Ground-state phase diagram of the hard-core lattice gas on the stacked triangular lattice

The infinite stacked triangular lattice consists of the integer points (x, y, z), with metric R² = x² + xy + y² + 2z². Each site has an occupation n = 0 or 1, and H = Σ V nᵢnⱼ − Σ μ nᵢ, counting each pair once, with couplings labelled by symmetry class. No two particles may form a pair of class 1, 2, 3 or 3′.

class | R² | example | pairs per site
1 | 1 | (0,0,0) to (1,0,0) | 3
2 | 2 | (0,0,0) to (0,0,1) | 1
3 | 3 | (0,0,0) to (1,0,1), Δz = ±1 | 6
3′ | 3 | (0,0,0) to (1,1,0), Δz = 0 | 3
4 | 4 | (0,0,0) to (2,0,0) | 3
5 | 5 | (0,0,0) to (1,1,1) | 6

Bound the ground-state energy per site, E₀, for all real V₄, V₅ and μ.

With spatial averages θ = ⟨n⟩ and P = ⟨nᵢnⱼ⟩, the energy per site is E = −μθ + 3V₄P₄ + 6V₅P₅. An inequality that holds in every state of a small cluster can be averaged over all the cluster's symmetry images. That makes it a linear constraint on these moments in any configuration, periodic or not. Below, a, b, c, … are the values on a cluster's sites, in order, and brackets give the classes of their pairs.

On the tetrahedron a (0,0,0), b (2,0,0), c (1,−1,1), d (0,1,1) [ac, ad, cd excluded; ab in class 4; bc, bd in 5], the integer N = a−b+c+d has ⟨N⟩ = 2θ and ⟨N²⟩ = 4θ − 2P₄ − 4P₅, so N(N−1) ≥ 0 gives L₁ = θ − P₄ − 2P₅ ≥ 0.
On the 11-site cluster a (1,−1,0), b (2,−1,0), c (0,0,0), d (1,0,0), e (2,0,0), f (0,1,0), g (1,1,0), k (0,0,1), l (1,0,1), m (0,1,1), o (1,1,1), add these lines, whose means follow the arrows:
  2b − (a + c + d + e + f + g + k + l + m + o) → −8θ
  ag + ce − 2bf → 0, in class 4
  am + co + em + gk − 2(bk + bo) → 0, in class 5
  ao + ek − 2bm → 0, in a further class 6, with R² = 6
Over 24 allowed states the least sum is −1, so L₂ = 1 − 8θ ≥ 0.
On a (0,0,0), b (1,0,0), c (2,0,0), d (0,1,0), e (1,1,0), f (2,1,0), g (0,2,0), k (1,2,0), l (0,0,1), m (1,0,1), o (2,0,1), p (0,1,1), r (1,1,1), s (0,2,1), add:
  2(f + k) − (a + b + c + d + e + g + l + m + p + r) → −6θ
  ac + ag + cg + lo + ls − os − 2(bk + df) → 0, in class 4
  ar + cp + el + gm − 2(fm + kp) − 3(fs + ko) → −6P₅
  ao + as + cl + gl − 2(fp + km) → 0, in class 6
Over 57 allowed states the least sum is −1, so L₃ = 1 − 6θ − 6P₅ ≥ 0.
On a (1,−1,0), b (2,−1,0), c (0,0,0), d (1,0,0), e (2,0,0), f (−1,1,0), g (0,1,0), k (1,1,0), l (2,1,0), m (−1,2,0), o (0,2,0), p (1,2,0), r (1,−1,1), s (2,−1,1), t (0,0,1), u (1,0,1), v (2,0,1), w (0,1,1), β (1,1,1), γ (2,1,1), ζ (0,2,1), η (1,2,1), add:
  −(a + b + c + e + l + o + p + r + t + u + β + ζ + η) − 2(d + g + k + v + w) → −23θ
  2(bg + gl + rβ + uη) + af + ak + ce + dm + dp + eo + fk + mp + sw + tv + tζ + vζ + wγ → 21P₄
  2(er + eη + gv) + av + aw + bt + bβ + cs + dζ + ew + fζ + gr + gη + kt + lu + lζ + mt + oγ + pv + pw − (fu + mβ) → 21P₅
  bw + cv + dη + kr + lw + ov − (bγ + fr + fβ + ls + mu + mη) → 0, in class 6
  am + fp − (ef + em) → 0, in a further class 7, with R² = 7
  bη + fη + lr + mr − (aγ + cγ + os + ps) → 0, in a further class 9, with R² = 9
Over 285 allowed states the least sum is −2, so L₄ = 2 − 23θ + 21P₄ + 21P₅ ≥ 0.
On a cluster of 24 sites, optimized weights (not listed), checked on all 403 allowed states, give L₅ = 1 − 12θ + 12P₄ + 15P₅ ≥ 0.

These, with the obvious P₄ ≥ 0 and P₅ ≥ 0, enclose a polytope with 8 vertices. As E is linear, its least value at a vertex bounds E₀ from below.

vertex | k with Lₖ = 0 | θ | P₄ | P₅ | E
I | 1 | 0 | 0 | 0 | 0
II | 1, 2 | 1/8 | 1/8 | 0 | (3V₄ − μ)/8
III | 1, 2, 3 | 1/8 | 1/24 | 1/24 | (V₄ + 2V₅ − μ)/8
IV | 2, 4, 5 | 1/8 | 1/24 | 0 | (V₄ − μ)/8
V | 2, 3, 4 | 1/8 | 0 | 1/24 | (2V₅ − μ)/8
VI | 1, 3 | 1/9 | 0 | 1/18 | (3V₅ − μ)/9
VII | 5 | 1/12 | 0 | 0 | −μ/12
VIII | 4, 5 | 3/31 | 0 | 1/93 | (2V₅ − 3μ)/31

Periodic structures realize these:
I: the empty lattice.
II: particles only at (0,0,0), with periods (2,0,0), (0,2,0), (0,0,2) (8-site cell, space group P6/mmm).
III: particles only at (0,0,0), with periods (2,−2,0), (1,1,1), (1,1,−1) (8-site cell, space group Cmmm).
IV: particles only at (0,0,0), with periods (2,0,0), (0,2,1), (0,2,−1) (8-site cell, space group Immm).
V: particles only where 3x + y + 4z ≡ 0 mod 8 (8-site cell, space group Fmmm).
VI: particles only at (0,0,0), with periods (2,−1,−1), (1,1,1), (1,−2,1) (9-site cell, space group R-3m).
VII: particles only at (0,0,0), with periods (2,0,1), (0,2,−1), (−2,2,1) (12-site cell, space group R-3m).

No structure was found for VIII, so the bounds do not meet everywhere. At μ = 105, V₄ = 34, V₅ = 18, for example, VIII and IV give −9 ≤ E₀ ≤ −71/8, a gap of 1.4% of the range of the realized vertices' energies, −71/8 to 0. A realized vertex is a ground state wherever no adjacent vertex (in brackets) is lower:
I: 3V₄ ≥ μ (II), 3V₅ ≥ μ (VI), μ ≤ 0 (VII).
II: μ ≥ 3V₄ (I), V₅ ≥ V₄ (III), V₄ ≤ 0 (IV).
III: V₄ ≥ V₅ (II), V₄ ≤ 0 (V), 6V₅ + μ ≥ 9V₄ (VI).
IV: V₄ ≥ 0 (II), 2V₅ ≥ V₄ (V), μ ≥ 3V₄ (VII), 16V₅ + 7μ ≥ 31V₄ (VIII).
V: V₄ ≥ 0 (III), V₄ ≥ 2V₅ (IV), 6V₅ + μ ≥ 0 (VI), 7μ ≥ 46V₅ (VIII).
VI: μ ≥ 3V₅ (I), 9V₄ ≥ 6V₅ + μ (III), 6V₅ + μ ≤ 0 (V).
VII: μ ≥ 0 (I), 3V₄ ≥ μ (IV), 24V₅ ≥ 5μ (VIII).

The last table starts from the box in which each moment has its own range, and admits the Lₖ by cluster size. It counts the region's vertices and those that a structure realizes. The searches whose results were kept took 0.9 s, with candidate clusters and inequalities already listed.

inequalities | vertices | realized | relative volume
none | 8 | 1 | 6690
up to 4 sites | 4 | 1 | 558
up to 11 sites | 4 | 2 | 1.09
up to 14 sites | 6 | 5 | 1.08
up to 22 sites | 7 | 6 | 1.002
up to 24 sites | 8 | 7 | 1.000